Three-index conditions on a few orbitals: the cyanomethyl anion (H₂CCN⁻), (8e, 8o)

The model geometry is Cs, with these bond lengths in Å: C1–C2 1.39; C2–N 1.19; C1–H1, C1–H2 1.09. Angles: C1–C2–N 180°, H1–C1–C2 119°, H1–C1–H2 116°. H is the Coulomb Hamiltonian of 8 electrons in the 8 natural orbitals of a ¹A′ CASSCF/cc-pVDZ solution, with 7 inner orbitals (7 a′) kept full. This finite model is defined by its integrals in double precision, and its lower bounds say nothing about the continuum.

Orbitals (Cs labels; main atomic weights):
1 (a′): σ(C–H); H 1s 46%, C1 2p 27%
2 (a″): σ(C–H); C1 2p 52%, H 1s 45%
3 (a′): π(C2–N); N 2p 67%, C2 2p 26%
4 (a″): π(C2–N); N 2p 55%, C2 2p 43%
5 (a″): π*(C2–N); C2 2p 50%, N 2p 45%
6 (a′): π*(C1–C2, C2–N); C2 2p 51%, N 2p 32%
7 (a′): σ*(C–H); H 1s 50%, C1 2s 31%
8 (a″): σ*(C–H); H 1s 47%, C1 2p 44%

The determinant Φ with occupations |22220000⟩ lies at −131.2996 hartree. E is H's lowest singlet eigenvalue, in millihartree (mEh) from there, and −E will be called the correlation energy. On which orbitals must T1 and T2′ be imposed to mend the DQG lower bound?

Energy bounds are rounded outwards (lower ones down, upper ones up). The gaps and percentages that follow come from the printed numbers.

⟨H⟩ is linear in the one- and two-electron density matrices (the moments), so its minimum under conditions that every state obeys is a lower bound, here certified in interval arithmetic. The minimizing moments are called the optimum. With annihilators a, occupations n = a†a and their total N, ⟨B†B⟩ ≥ 0 for any linear combination B of monomials aa (D), a†a† (Q) or a†a (G). For aaa (T1) or a†aa (T2), the three-electron terms cancel in ⟨B†B + BB†⟩ ≥ 0. T2′ is ⟨B†B + CC†⟩ ≥ 0, where C is of type a†aa and B adds single annihilators to it. The moments are spin-invariant, and obey the sum rules ⟨X(N − 8)⟩ = ⟨XS_z⟩ = 0 for X = 1 or a†a.

Full CI (900 ¹A′ functions) gives a state Ψ with the leading weights |22220000⟩ 0.930, |22111100⟩ 0.020, |22202000⟩ 0.018, |22020200⟩ 0.012, |11220011⟩ 0.0068, |02220020⟩ 0.0034 and occupations 1.983, 1.980, 1.952, 1.939, 0.062, 0.048, 0.019, 0.017. Ψ proves E ≤ −105.107 and is numerically exact, so a lower bound's gap to that is its own slack. DQG gives E ≥ −111.09 in 0.4 s, a gap of 5.983 mEh, or 5.7% of the correlation energy.

Restricted to k orbitals, T1 and T2′ are matrices with one row for each operator, or k(2k² − k + 1) spin-adapted rows. The DQG optimum, with (uncertified) occupations 1.981, 1.979, 1.947, 1.934, 0.067, 0.053, 0.021, 0.019, violates them by over 10⁻⁵ on 5 of the 28 pairs, 45 of the 56 triples and 70 of the 70 quadruples of orbitals. An eigenvalue is the least value of a condition's mean square over B with coefficients of norm 1. Each line below adds the conditions on one of the most violated sets to DQG, or on all sets of a size at once, as separate matrices.
orbitals | rows | lowest eigenvalue | E ≥ | DQG gap closed
{1,8} | 14 | −0.0011 | −111.07 | 0.3%
{3,6} | 14 | −0.00041 | −111.08 | 0.2%
{1,3,6} | 48 | −0.0032 | −110.99 | 1.7%
{3,6,7} | 48 | −0.0025 | −111.04 | 0.8%
{4,5,7} | 48 | −0.0020 | −111.08 | 0.2%
{1,3,6,7} | 116 | −0.0048 | −110.88 | 3.5%
{3,4,5,6} | 116 | −0.0043 | −110.59 | 8.4%
{2,4,5,8} | 116 | −0.0042 | −110.93 | 2.7%
{2,4,5,7} | 116 | −0.0035 | −111.03 | 1.0%
all pairs | 392 | – | −111.06 | 0.5%
all triples | 2688 | – | −110.69 | 6.7%
all quadruples | 8120 | – | −109.52 | 26%

Now grow the best of those quadruples, 3, 4 [π(C2–N)], 5 [π*(C2–N)] and 6 [π*(C1–C2, C2–N)], by adding each time the orbital that exposes the lowest eigenvalue. The DQG optimum violates T1 on the set. Take B₁ = a₅↑a₃↓a₃↑ and B₂ = a₆↓a₄↑a₃↑ (braces are anticommutators).
rounded mean of | Ψ | DQG
{B₁†, B₁} = n₃↑n₃↓n₅↑ + (1−n₃↑)(1−n₃↓)(1−n₅↑) = 1 − n₃↑ − n₃↓ − n₅↑ + n₃↑n₃↓ + n₃↑n₅↑ + n₃↓n₅↑ | 0.0311 | 0.0333
{B₂†, B₂} = n₃↑n₄↑n₆↓ + (1−n₃↑)(1−n₄↑)(1−n₆↓) | 0.0066 | 0.0056
{B₁†, B₂} = [n₃↑ + (1−n₃↑)]a†₃↓a†₅↑a₆↓a₄↑ = a†₃↓a†₅↑a₆↓a₄↑ | −0.0140 | −0.0157
In the last column the cross term's size exceeds the Cauchy–Schwarz limit √(0.0333×0.0056) = 0.0137. For B = B₁ + 2B₂, ⟨B†B + BB†⟩ = 0.0333 + 4×0.0056 − 4×0.0157 = −0.0071, against 0.0015 in Ψ.
The DQG optimum violates T2′ on the set. Take B₁ = a†₅↓a₆↑a₃↓ and B₂ = a†₅↑a₆↑a₃↑.
rounded mean of | Ψ | DQG
{B₁†, B₁} = n₃↓(1−n₅↓)n₆↑ + (1−n₃↓)n₅↓(1−n₆↑) = n₅↓ − n₃↓n₅↓ + n₃↓n₆↑ − n₅↓n₆↑ | 0.0072 | 0.0058
{B₂†, B₂} = n₃↑(1−n₅↑)n₆↑ + (1−n₃↑)n₅↑(1−n₆↑) | 0.0018 | 0.0006
{B₁†, B₂} = −[n₆↑ + (1−n₆↑)]a†₃↓a†₅↑a₅↓a₃↑ = −a†₃↓a†₅↑a₅↓a₃↑ | −0.0027 | −0.0038
In the last column the cross term's size exceeds the Cauchy–Schwarz limit √(0.0058×0.0006) = 0.0019. For B = B₁ + 2B₂, ⟨B†B + BB†⟩ = 0.0058 + 4×0.0006 − 4×0.0038 = −0.0070, against 0.0036 in Ψ. With 116 rows on {3,4,5,6} (0.6 s), E ≥ −110.59: 8.4% of the DQG gap is closed.

Adding orbital 1, 2, 7 or 8 would expose an eigenvalue of −0.0098, −0.0057, −0.0076 or −0.0032, so 1 [σ(C–H)] is next. The previous optimum violates T1 on the enlarged set. Take B₁ = a₃↓a₃↑a₁↑ and B₂ = a₆↓a₆↑a₁↑.
rounded mean of | Ψ | optimum
{B₁†, B₁} = n₁↑n₃↑n₃↓ + (1−n₁↑)(1−n₃↑)(1−n₃↓) = 1 − n₁↑ − n₃↑ − n₃↓ + n₁↑n₃↑ + n₁↑n₃↓ + n₃↑n₃↓ | 0.9577 | 0.9639
{B₂†, B₂} = n₁↑n₆↑n₆↓ + (1−n₁↑)(1−n₆↑)(1−n₆↓) | 0.0213 | 0.0109
{B₁†, B₂} = [n₁↑ + (1−n₁↑)]a†₃↑a†₃↓a₆↓a₆↑ = a†₃↑a†₃↓a₆↓a₆↑ | −0.1112 | −0.1150
In the last column the cross term's size exceeds the Cauchy–Schwarz limit √(0.9639×0.0109) = 0.1025. For B = B₁ + 7B₂, ⟨B†B + BB†⟩ = 0.9639 + 49×0.0109 − 14×0.1150 = −0.1120, against 0.4446 in Ψ.
The previous optimum violates T2′ on the enlarged set. Take B₁ = a†₆↓a₃↑a₁↑ and B₂ = a†₃↓a₆↑a₁↑.
rounded mean of | Ψ | optimum
{B₁†, B₁} = n₁↑n₃↑(1−n₆↓) + (1−n₁↑)(1−n₃↑)n₆↓ = n₆↓ + n₁↑n₃↑ − n₁↑n₆↓ − n₃↑n₆↓ | 0.9581 | 0.9646
{B₂†, B₂} = n₁↑(1−n₃↓)n₆↑ + (1−n₁↑)n₃↓(1−n₆↑) | 0.0216 | 0.0115
{B₁†, B₂} = −[n₁↑ + (1−n₁↑)]a†₃↑a†₃↓a₆↓a₆↑ = −a†₃↑a†₃↓a₆↓a₆↑ | 0.1112 | 0.1150
In the last column the cross term's size exceeds the Cauchy–Schwarz limit √(0.9646×0.0115) = 0.1053. For B = B₁ − 7B₂, ⟨B†B + BB†⟩ = 0.9646 + 49×0.0115 − 14×0.1150 = −0.0819, against 0.4597 in Ψ. With 230 rows on {1,3,4,5,6} (0.8 s), E ≥ −109.90: 20% of the DQG gap is closed.

Adding orbital 2, 7 or 8 would expose an eigenvalue of −0.0076, −0.0036 or −0.0036, so 2 [σ(C–H)] is next. The previous optimum violates T1 on the enlarged set. Take B₁ = a₄↓a₄↑a₂↑, B₂ = a₅↓a₅↑a₂↑ and B₃ = a₅↓a₅↑a₄↑.
rounded mean of | Ψ | optimum
{B₁†, B₁} = n₂↑n₄↑n₄↓ + (1−n₂↑)(1−n₄↑)(1−n₄↓) = 1 − n₂↑ − n₄↑ − n₄↓ + n₂↑n₄↑ + n₂↑n₄↓ + n₄↑n₄↓ | 0.9499 | 0.9551
{B₂†, B₂} = n₂↑n₅↑n₅↓ + (1−n₂↑)(1−n₅↑)(1−n₅↓) | 0.0285 | 0.0201
{B₃†, B₃} = n₄↑n₅↑n₅↓ + (1−n₄↑)(1−n₅↑)(1−n₅↓) | 0.0010 | 0.0014
{B₁†, B₂} = [n₂↑ + (1−n₂↑)]a†₄↑a†₄↓a₅↓a₅↑ = a†₄↑a†₄↓a₅↓a₅↑ | −0.1354 | −0.1381
{B₁†, B₃} = −[n₄↑ + (1−n₄↑)]a†₂↑a†₄↓a₅↓a₅↑ = −a†₂↑a†₄↓a₅↓a₅↑ | 0.0084 | 0.0106
{B₂†, B₃} = [n₅↑n₅↓ − (1−n₅↑)(1−n₅↓)]a†₂↑a₄↑ = −(1 − n₅↑ − n₅↓)a†₂↑a₄↑ | −0.0027 | −0.0032
For B = B₁ + 7B₂ + 5B₃, the last column gives ⟨B†B + BB†⟩ = 0.9551 + 49×0.0201 + 25×0.0014 − 14×0.1381 + 10×0.0106 − 70×0.0032 = −0.0764, against 0.3708 in Ψ.
The previous optimum violates T2′ on the enlarged set. Take B₁ = a†₂↓a₅↑a₁↑ and B₂ = a†₁↓a₅↑a₂↑.
rounded mean of | Ψ | optimum
{B₁†, B₁} = n₁↑(1−n₂↓)n₅↑ + (1−n₁↑)n₂↓(1−n₅↑) = n₂↓ − n₁↑n₂↓ + n₁↑n₅↑ − n₂↓n₅↑ | 0.0049 | 0.0093
{B₂†, B₂} = (1−n₁↓)n₂↑n₅↑ + n₁↓(1−n₂↑)(1−n₅↑) | 0.0058 | 0.0013
{B₁†, B₂} = −[n₅↑ + (1−n₅↑)]a†₁↑a†₁↓a₂↓a₂↑ = −a†₁↑a†₁↓a₂↓a₂↑ | −0.0039 | −0.0044
In the last column the cross term's size exceeds the Cauchy–Schwarz limit √(0.0093×0.0013) = 0.0035. For B = B₁ + 2B₂, ⟨B†B + BB†⟩ = 0.0093 + 4×0.0013 − 4×0.0044 = −0.0031, against 0.0125 in Ψ. With 402 rows on {1,2,3,4,5,6} (1.3 s), E ≥ −108.90: 37% of the DQG gap is closed.

Adding orbital 7 or 8 would expose an eigenvalue of −0.0028 or −0.0033, so 8 [σ*(C–H)] is next. With 644 rows on {1,2,3,4,5,6,8} (3.1 s), E ≥ −107.56: 59% of the DQG gap is closed.

Orbital 7 [σ*(C–H)] comes last. With 968 rows on {1,2,3,4,5,6,7,8} (6.8 s), E ≥ −105.729: 90% of the DQG gap is closed, and 0.622 mEh (0.59% of the correlation energy) is left.

So 7 of the 8 orbitals, with 67% of the rows, bring 66% of what all 8 gain.